Casimir bounds for Mn₅Cr₅ as a ring of 5 with a dangling site on each vertex

Sites 1…5 are Mn²⁺ (s = 5/2); sites 6…10 are Cr³⁺ (s = 3/2). H = Σ J Sᵢ·Sⱼ over 10 bonds (model values, cm⁻¹):
J = 12 on 1–6, 2–7, 3–8, 4–9, 5–10
J = 3 on 1–2, 1–5, 2–3, 3–4, 4–5
Bound E₀, the lowest of its 7,962,624 energies, by splitting H into solvable pieces.

Bounds are rounded outwards (lower ones down, upper ones up). Gaps, the slack and its shares come from the printed numbers.

If H is a sum of pieces, E₀ is at least the sum of their lowest eigenvalues. S(A) sums the spins on the sites A, so S(A)² = Σ s(s+1) + 2Σ Sᵢ·Sⱼ. Two such spins of sizes a and b, coupled to c (written a ⊗ b → c), have S(A)·S(B) = [c(c+1) − a(a+1) − b(b+1)]/2. Images are under the 10 symmetries generated by (2 5)(3 4)(7 10)(8 9) and (1 2 3 4 5)(6 7 8 9 10).

Minimizing each bond, E₀ ≥ −5×3×(5/2)×(5/2 + 1) − 5×12×(3/2)×(5/2 + 1) = −446.25. That would need S₁·S(2,5,6) = −2×8.75 − 5.25 = −22.75, below its minimum −18.75.

A star is a site with some of its neighbours. A linear program shares the couplings among stars:
  1.5 S₁·S(2,5,6) ≥ −1.5×(5/2)×(13/2 + 1) = −28.125; likewise S₂·S(1,3,7), S₃·S(2,4,8), S₄·S(3,5,9) and S₅·S(1,4,10)
  10.5 S₁·S₆ ≥ −10.5×(3/2)×(5/2 + 1) = −55.125; likewise S₂·S₇, S₃·S₈, S₄·S₉ and S₅·S₁₀
Pairs in several pieces get their full J: 2×1.5 = 3 on 1–2; 10.5 + 1.5 = 12 on 1–6 (and pairs equivalent by symmetry). So E₀ ≥ −5×28.125 − 5×55.125 = −416.25.

S(A)², S(B)² and S(A)·S(B) commute, so mixed pieces are solvable too, bonded or not:
  0.1 S₁·S(2,3,4,5,7,8,9,10) + 0.125 S(2,3,4,5,7,8,9,10)² is least at 5/2 ⊗ 1 → 3/2: 0.1×(−3.5) + 0.125×2 = −0.1 [5 images]
  −1.65 S(1,6)·S(3,4,8,9) + 1.925 S(1,6)² + 0.825 S(3,4,8,9)² is least at 1 ⊗ 1 → 2: −1.65×1 + 1.925×2 + 0.825×2 = 3.85 [5 images]
  0.95 S₆·S(1,3,4,8,9) + 0.2 S(1,3,4,8,9)² is least at 3/2 ⊗ 7/2 → 2: 0.95×(−6.75) + 0.2×15.75 = −3.2625 [5 images]
  −1.45 S₆·S(2,5,7,10) + 0.525 S(2,5,7,10)² is least at 3/2 ⊗ 2 → 7/2: −1.45×3 + 0.525×6 = −1.2 [5 images]
  −0.2 S₆·S(2,5,8,9) + 0.025 S(2,5,8,9)² is least at 3/2 ⊗ 6 → 15/2: −0.2×9 + 0.025×42 = −0.75 [5 images]
  −1.3 S₆·S(2,5) + 0.225 S(2,5)² is least at 3/2 ⊗ 4 → 11/2: −1.3×6 + 0.225×20 = −3.3 [5 images]
  0.05 S₆·S₇ ≥ −0.05×(3/2)×(3/2 + 1) = −0.1875; likewise S₆·S₁₀, S₇·S₈, S₈·S₉ and S₉·S₁₀
Pairs in several pieces get their full J: 1.65 + 0.4 + 3×0.25 + 2×0.1 = 3 on 1–2; 1.05 + 0.45 + 2×0.4 + 3×0.25 + 2×0.1 + 0.05 − 2×1.65 = 0 on 1–3; 3.85 + 2×1.65 + 2×1.05 + 0.95 + 2×0.4 + 4×0.25 = 12 on 1–6; 1.65 + 0.4 + 3×0.25 + 0.1 + 0.05 − 0.2 − 1.3 − 1.45 = 0 on 1–7; 1.05 + 0.95 + 0.4 + 3×0.25 + 0.1 + 0.05 − 2×1.65 = 0 on 1–8; 1.65 + 0.4 + 3×0.25 + 2×0.05 − 2×1.45 = 0 on 6–7; 1.05 + 2×0.95 + 3×0.25 − 2×0.2 − 2×1.65 = 0 on 6–8 (and pairs equivalent by symmetry). Subtract the squares' s(s+1) terms, 31.125×8.75 + 27.875×3.75 = 376.875. So E₀ ≥ −5×0.1 + 5×3.85 − 5×3.2625 − 5×1.2 − 5×0.75 − 5×3.3 − 5×0.1875 − 376.875 = −401.625.

Any state's mean energy bounds E₀ from above. A collinear state with 2, 4, 5, 6, 8 down frustrates 4–5 and gives −5×45 − 4×18.75 + 18.75 = −281.25. In a coupled state Sᵢ acts as gᵢS(A) (projection theorem), with g = 1 at first. Joining A to B adds the energy K times the product S(A)·S(B), where K = Σ J gᵢgⱼ over the bonds between them:
  S₅ with S₁₀, 5/2 ⊗ 3/2 → 1: product (2 − 8.75 − 3.75)/2 = −5.25, K = 12, energy −63; g scales by (8.75 − 5.25)/2 = 7/4 and −3/4.
  S₁ with S₆, 5/2 ⊗ 3/2 → 1: product (2 − 8.75 − 3.75)/2 = −5.25, K = 12, energy −63; g scales by (8.75 − 5.25)/2 = 7/4 and −3/4.
  S(1,6) with S(5,10), 1 ⊗ 1 → 1: product (2 − 2 − 2)/2 = −1, K = 3×(7/4)×(7/4) = 9.1875, energy −9.1875; g scales by 1/2 and 1/2.
  S₂ with S₇, 5/2 ⊗ 3/2 → 1: product (2 − 8.75 − 3.75)/2 = −5.25, K = 12, energy −63; g scales by (8.75 − 5.25)/2 = 7/4 and −3/4.
  S₃ with S₈, 5/2 ⊗ 3/2 → 1: product (2 − 8.75 − 3.75)/2 = −5.25, K = 12, energy −63; g scales by (8.75 − 5.25)/2 = 7/4 and −3/4.
  S(1,5,6,10) with S(3,8), 1 ⊗ 1 → 2: product (6 − 2 − 2)/2 = 1, K = 0, energy 0; g scales by 1/2 and 1/2.
  S₄ with S₉, 5/2 ⊗ 3/2 → 1: product (2 − 8.75 − 3.75)/2 = −5.25, K = 12, energy −63; g scales by (8.75 − 5.25)/2 = 7/4 and −3/4.
  S(2,7) with S(4,9), 1 ⊗ 1 → 2: product (6 − 2 − 2)/2 = 1, K = 0, energy 0; g scales by 1/2 and 1/2.
  S(1,3,5,6,8,10) with S(2,4,7,9), 2 ⊗ 2 → 0: product (0 − 6 − 6)/2 = −6, K = 2×3×(7/16)×(7/8) + 2×3×(7/8)×(7/8) = 441/64, energy −1323/32.
So E₀ ≤ −5×63 − 9.1875 − 1323/32 = −11697/32, with S = 0.

method | certified E₀ | relative gap to −383.07
10 bonds | ≥ −446.25 | 16%
+ 20 stars | ≥ −416.25 | 8.7%
35 pieces as above | ≥ −401.63 | 4.8%
best mixed pieces found (0.4 s) | ≥ −400.73 | 4.6%
SDP, ⟨O†O⟩ ≥ 0 for O linear in the spins (7 moments, <0.1 s) | ≥ −449.88 | 17%
SDP, O quadratic (128 moments, 0.2 s) | ≥ −384.50 | 0.37%
collinear | ≤ −281.25 | 27%
coupled | ≤ −365.53 | 4.6%
matrix-product state (80 multiplets kept, S = 0, 1 s) | ≤ −383.07 | 0

Uncertified ⟨Sᵢ·Sⱼ⟩, averaged over images, in the matrix-product state (coupled state in brackets): −4.91 (−3.37) on 1–2, −5.16 (−5.25) on 1–6. The last split's slack, −383.07 + 401.625 = 18.555, divides among its pieces by how far their means in that state (from unrounded correlations) exceed their minima:
piece | mean | minimum | share with images
−1.3 S₆·S(2,5) + 0.225 S(2,5)² | −1.74 | −3.3 | 42%
−1.65 S(1,6)·S(3,4,8,9) + 1.925 S(1,6)² + 0.825 S(3,4,8,9)² | 4.67 | 3.85 | 22%
−1.45 S₆·S(2,5,7,10) + 0.525 S(2,5,7,10)² | −0.61 | −1.2 | 16%
−0.2 S₆·S(2,5,8,9) + 0.025 S(2,5,8,9)² | −0.36 | −0.75 | 11%
0.95 S₆·S(1,3,4,8,9) + 0.2 S(1,3,4,8,9)² | −3.04 | −3.2625 | 6%
0.05 S₆·S₇ | −0.07 | −0.1875 | 3%
0.1 S₁·S(2,3,4,5,7,8,9,10) + 0.125 S(2,3,4,5,7,8,9,10)² | −0.086 | −0.1 | <0.5%